Exactly solvable pieces for the mixed-spin (1, 1/2) Heisenberg model on the triangle-decorated hexagonal close-packed lattice, J = (1, 1, 1, 1)

Spins 1 (A and B sites) and 1/2 (C sites) sit on the infinite hexagonal close-packed lattice with an extra site joined to both ends of every bond. Its 3D cell has 14 sites (A1, A2, B1 to B6, C1 to C6), and A1(1,0,0) is A1 shifted by (1,0,0) cells. Each cell's 36 bonds form four symmetry classes:
class 1, J₁ = 1: A1–A1(1,0,0), A1–A1(0,1,0), A1–A1(1,1,0), A2–A2(1,0,0), A2–A2(0,1,0), A2–A2(1,1,0) (original bonds, making sheets)
class 2, J₂ = 1: A1–B1, A1–B1(1,1,0), A1–B5, A1–B5(1,0,0), A1–B6, A1–B6(0,−1,0), A2–B2, A2–B2(0,−1,0), A2–B3, A2–B3(−1,0,0), A2–B4, A2–B4(−1,−1,0) (making sheets)
class 3, J₃ = 1: A1–A2, A1–A2(−1,0,0), A1–A2(0,1,0), A1–A2(0,0,−1), A1–A2(−1,0,−1), A1–A2(0,1,−1) (original bonds, making a connected net)
class 4, J₄ = 1: A1–C1(−1,0,−1), A1–C2, A1–C3(0,1,−1), A1–C4(0,0,−1), A1–C5(−1,0,0), A1–C6, A2–C1, A2–C2(0,−1,0), A2–C3, A2–C4, A2–C5, A2–C6 (making a connected net)
H = Σ J Sᵢ·Sⱼ counts each bond once, with ħ = 1. Bound the ground-state energy per site, e.

Decimal bounds are rounded outwards (lower ones down, upper ones up). Gaps and percentages come from the printed numbers.

Let cₖ be the mean of ⟨S·S⟩ over class k. The classes have 3/7, 6/7, 3/7 and 6/7 bonds per site, so e = (3/7)c₁ + (6/7)c₂ + (3/7)c₃ + (6/7)c₄. An operator inequality on a small piece, averaged over its symmetry copies, constrains c₁, c₂, c₃ and c₄ in any state. Minimizing e under such constraints gives a lower bound. A piece's sites are numbered as listed, and a sum of spins shares its letter with its quantum number.

Single bonds allow −2 ≤ c₁, c₂, c₃ ≤ 1 for spins 1 and 1 and −1 ≤ c₄ ≤ 1/2 for spins 1/2 and 1, so e ≥ −30/7, with the optimum c = (−2, −2, −2, −1).

Stars.
(a) On the 18-arm star {A1, C2, C6, C4(0,0,−1), C5(−1,0,0), C1(−1,0,−1), C3(0,1,−1), A2, B1, B5, B6, A2(−1,0,0), A2(0,1,0), A2(0,0,−1), B5(1,0,0), B6(0,−1,0), A2(−1,0,−1), A2(0,1,−1), B1(1,1,0)}, K = S₂+…+S₁₉ and T = S₁+K give S₁·K = (1/2)T(T+1) − (1/2)K(K+1) − 1, with minimum −16 at (K, T) = (15, 14) (next −15 at (14, 13), then −14 at (13, 12)). Its six class-2, six class-3 and six class-4 bonds give 6c₂ + 6c₃ + 6c₄ ≥ −16, which the last optimum's −30 violates.
(b) The 18-arm star {A1, C2, C6, C4(0,0,−1), C5(−1,0,0), C1(−1,0,−1), C3(0,1,−1), B1, B5, B6, A1(1,0,0), A1(−1,0,0), A1(0,1,0), A1(0,−1,0), B5(1,0,0), B6(0,−1,0), A1(1,1,0), A1(−1,−1,0), B1(1,1,0)} has the levels of (a). Its six class-1, six class-2 and six class-4 bonds give 6c₁ + 6c₂ + 6c₄ ≥ −16, which the last optimum's −30 violates.
By (a) and (b), e = (1/14)(6c₂ + 6c₃ + 6c₄) + (1/14)(6c₁ + 6c₂ + 6c₄) ≥ −8/7 − 8/7 = −16/7, now at c = (−1, −1, −1, −2/3).

Simplices.
(c) On the tetrahedron {A1, A2, A2(−1,0,0), A2(0,1,0)}, T = S₁+S₂+S₃+S₄ gives S₁·S₂ + S₁·S₃ + S₁·S₄ + S₂·S₃ + S₂·S₄ + S₃·S₄ = (1/2)T(T+1) − 4, with minimum −4 at T = 0 (next −3 at 1, then −1 at 2). Its bonds 2–3, 2–4, 3–4 (class 1) and 1–2, 1–3, 1–4 (class 3) give 3c₁ + 3c₃ ≥ −4, which the last optimum's −6 violates.
The new optimum also rests on a piece of an earlier kind.
(d) On the twelve-arm star {A1, C2, C6, C4(0,0,−1), C5(−1,0,0), C1(−1,0,−1), C3(0,1,−1), B1, B5, B6, B5(1,0,0), B6(0,−1,0), B1(1,1,0)}, K = S₂+…+S₁₃ and T = S₁+K give S₁·K = (1/2)T(T+1) − (1/2)K(K+1) − 1, with minimum −10 at (K, T) = (9, 8) (next −9 at (8, 7), then −8 at (7, 6)). Its six class-2 and six class-4 bonds give 6c₂ + 6c₄ ≥ −10, which the last optimum's −10 just meets.
By (d) and (c), e = (1/7)(6c₂ + 6c₄) + (1/7)(3c₁ + 3c₃) ≥ −10/7 − 4/7 = −2, now at c = (−1, −1, −1/3, −2/3).

Complete multipartite pieces gain nothing, as c = (−1, −1, −1/3, −2/3) still satisfies all 18 inequalities kept for these pieces, which aren't listed here.

Pieces with weighted inner bonds.
(e) On the triangle {C1, A2, A1(1,0,1)}, K = S₂+S₃ and T = S₁+K give 4S₁·K + S₂·S₃ = 2T(T+1) − (3/2)K(K+1) − 7/2, with minimum −5 at (K, T) = (1, 1/2) and (2, 3/2) (next −2 at (0, 1/2), then 1 at (1, 3/2)). Its bonds 2–3 (class 3) and 1–2, 1–3 (class 4), counted with their weights, give c₃ + 8c₄ ≥ −5, which the last optimum's −17/3 violates.
(f) On the 5-site piece {A1, A1(1,0,0), B5(1,0,0), A2, A1(0,−1,0)}, K = S₁+S₂, L = S₄+S₅, M = S₃+L and T = K+M give 2K·M + S₄·S₅ + 4S₁·S₂ = T(T+1) − M(M+1) + (1/2)L(L+1) + K(K+1) − 10, with minimum −11 at (K, L, M, T) = (1, 1, 2, 1), (1, 2, 3, 2) and (2, 2, 3, 1) (next −10 at (0, 0, 1, 1) and (1, 0, 1, 0)). Its bonds 1–2, 1–5, 2–5 (class 1), 1–3, 2–3 (class 2) and 1–4, 2–4, 4–5 (class 3), counted with their weights, give 8c₁ + 4c₂ + 5c₃ ≥ −11, which the last optimum's −41/3 violates.
(g) On the 6-site piece {A1, A1(1,0,0), B5(1,0,0), A1(0,−1,0), A2, A2(0,0,−1)}, K = S₁+S₂, L = S₅+S₆, M = S₄+L, N = S₃+M and T = K+N give 4K·N + 2S₄·L + 9S₁·S₂ = 2T(T+1) − 2N(N+1) + M(M+1) − L(L+1) + (5/2)K(K+1) − 20, with minimum −27 at (K, L, M, N, T) = (1, 2, 1, 2, 1), (1, 2, 2, 3, 2) and (2, 2, 3, 4, 2) (next −25 at (1, 2, 3, 4, 3) and (2, 2, 2, 3, 1)). Its three class-1, two class-2 and six class-3 bonds, counted with their weights, give 17c₁ + 8c₂ + 20c₃ ≥ −27, which the last optimum's −95/3 violates.
By (d), (e), (f) and (g), e = (113/1043)(6c₂ + 6c₄) + (27/1043)(c₃ + 8c₄) + (24/1043)(8c₁ + 4c₂ + 5c₃) + (15/1043)(17c₁ + 8c₂ + 20c₃) ≥ −1130/1043 − 135/1043 − 264/1043 − 405/1043 = −1934/1043, now at c = (−245/447, −327/298, −199/447, −509/894).

Trial states give upper bounds.
Point the spins in a plane, with A1 at 0°, A2 at 140°, B1 at 130°, B2 at 10°, B3 at 320°, B4 at 10°, B5 at 180°, B6 at 230°, C1 at 250°, C2 at 120°, C3 at 20°, C4 at 250°, C5 at 250°, C6 at 250°, and turn them by 0°, 100° and 0° per cell along the three axes. Then c₁ = (1/3)cos 0° + (2/3)cos 100°, c₂ = (2/3)cos 130° + (1/3)cos 180°, c₃ = (1/3)cos 120° + (2/3)cos 140° and c₄ = (1/3)cos 110° + (1/6)cos 120°, so e ≤ −1.0192.
Put A2, B1, B5 and B6 down and A1, B2, B3, B4, C1, C2, C3, C4, C5 and C6 up in every cell. Then 0 of 6, 12 of 12, 6 of 6 and 6 of 12 bonds are antiparallel, so c = (1, −1, −1, 0) and e ≤ −6/7 < −0.8571.
On each antiparallel bond, with i up and j down, now apply exp(−2iθ SˣᵢSʸⱼ), and write s = sin θ, u = cos θ. These gates commute, and a partner of spin S shortens a site's mean spin by u^(2S). Summing 2S over a site's partners gives m = 24 (A1), 30 (A2), 4 (B1, B2, B3, B4, B5, B6) and 2 (C1, C2, C3, C4, C5, C6). With g = uᵐ⁻¹, a gated bond's ⟨S·S⟩ is multiplied by gᵢgⱼ + s(gᵢ + gⱼ), and any other's by u^(2S) for each partner that its ends don't share:
  c₁ = (1/2)u³⁶ + (1/2)u⁴⁸
  c₂ = −(1/2)u²⁶ − (1/2)u³² − su³ − (1/2)su²³ − (1/2)su²⁹
  c₃ = −u⁵² − su²³ − su²⁹
  c₄ = (1/4)u²² − (1/4)u³⁰ − (1/4)su − (1/4)su²⁹
At s = 0.09, c ≈ (0.8432, −1.0587, −0.9714, −0.0351) and e ≤ −0.9924.

Each row keeps the pieces above it, except in the last column. Gaps run from the exact fractions above to the −1.0192 of the coplanar state, relative to its magnitude.
pieces added | inequalities kept for these pieces (the strongest for each left side) | e ≥ | gap | e ≥ from these and single bonds
single bonds | 8 | −4.2858 | 320% | −4.2858
stars | 15 | −2.2858 | 124% | −2.2858
simplices | 5 | −2.0000 | 96% | −2.1429
complete multipartite pieces | 18 | −2.0000 | 96% | −3.1072
pieces with weighted inner bonds | 237 | −1.8543 | 82% | −1.8724
The last column also rests on:
  c₃ + 2c₄ ≥ −2, from equal weights on the triangle {C6, A1, A2}
  c₁ + 2c₂ ≥ −3, from equal weights on the triangle {A1, B1, A1(−1,−1,0)}
  2c₁ + 2c₂ ≥ −6, from equal weights on the square {A1, A1(1,0,0), A1(0,−1,0), B5(1,0,0)} (opposite corners first)
  c₁ + 2c₃ + 2c₄ ≥ −7/2, from equal weights on the braced square {A1, A2, C6, A1(1,0,0)}
  c₁ + 4c₂ ≥ −5, from weights 2 (1–2, 1–3) and 1 (2–3) on the triangle {B1, A1, A1(−1,−1,0)}
  23c₁ + 12c₂ + 32c₃ ≥ −41, from weights 11 (1–2), 6 (1–3, 1–4, 1–5, 1–6, 2–3, 2–4, 2–5, 2–6) and 4 (4–5, 4–6) on the 6-site piece {A1, A1(1,0,0), B5(1,0,0), A1(0,−1,0), A2, A2(0,0,−1)}
  for simplices, e = (3/7)(c₃ + 2c₄) + (3/7)(c₁ + 2c₂) ≥ −6/7 − 9/7 = −15/7
  for complete multipartite pieces, e = (9/14)c₂ + (3/7)c₄ + (3/28)(2c₁ + 2c₂) + (3/14)(c₁ + 2c₃ + 2c₄) ≥ −9/7 − 3/7 − 9/14 − 3/4 = −87/28
  for pieces with weighted inner bonds, e = (411/2240)(c₁ + 4c₂) + (3/28)(c₃ + 8c₄) + (3/560)(17c₁ + 8c₂ + 20c₃) + (3/448)(23c₁ + 12c₂ + 32c₃) ≥ −411/448 − 15/28 − 81/560 − 123/448 = −2097/1120
Of the inequalities kept in all rows together, 262 aren't printed above, as no bound in the table needs them.

So −1.8543 ≤ e ≤ −1.0192. The coplanar state, with c ≈ (0.2176, −0.7619, −0.6774, −0.1973), leaves slack 4.2448 in (d), 2.7442 in (e), 6.3062 in (f) and 11.0560 in (g). Multiplied by 113/1043, 27/1043, 24/1043 and 15/1043, that is 55%, 9%, 17% and 19% of the gap of 0.8351. With e ≤ −1.0192, single bonds and the lettered inequalities force c₂ ≤ 0.140; c₄ ≥ −0.750.

Varying J₃ alone also uses:
  6c₄ ≥ −4, from equal weights on the six-arm star {A1, C2, C6, C4(0,0,−1), C5(−1,0,0), C1(−1,0,−1), C3(0,1,−1)}
  6c₁ + 2c₂ ≥ −6, from weights 2 (1–2) and 1 (1–3, 1–4, 1–5, 2–3, 2–4, 2–5) on the 5-site piece {A1, A1(1,0,0), A1(0,−1,0), B5(1,0,0), A1(1,1,0)}
  13c₁ + 4c₂ + 5c₃ ≥ −14, from weights 5 (1–2), 2 (1–3, 1–4, 1–5, 1–6, 2–3, 2–4, 2–5, 2–6) and 1 (5–6) on the 6-site piece {A1, A1(1,0,0), B5(1,0,0), A1(1,1,0), A2, A1(0,−1,0)}
  23c₁ + 12c₂ + 32c₃ ≥ −41, as above
  6c₁ + 12c₃ ≥ −10, from weights 2 (1–2, 1–3, 1–4, 1–5, 1–6, 1–7) and 1 (2–3, 2–4, 3–4, 5–6, 5–7, 6–7) on the 7-site piece {A1, A2, A2(−1,0,0), A2(0,1,0), A2(0,0,−1), A2(−1,0,−1), A2(0,1,−1)}
The bound is then a broken line:
J₃ | optimal c | e ≥
0 to 1/24 | (−2/3, −1, 1/3, −2/3) | −12/7 + (1/7)J₃
1/24 to 11/26 | (−229/357, −128/119, −97/357, −211/357) | −1419/833 − (97/833)J₃
11/26 to 11/16 | (−3/5, −359/330, −61/165, −191/330) | −59/35 − (61/385)J₃
11/16 to 21/17 | (−245/447, −327/298, −199/447, −509/894) | −1735/1043 − (199/1043)J₃
21/17 to 67/46 | (−161/519, −194/173, −331/519, −283/519) | −1891/1211 − (331/1211)J₃
67/46 to 2 | (−7/75, −57/50, −59/75, −79/150) | −257/175 − (59/175)J₃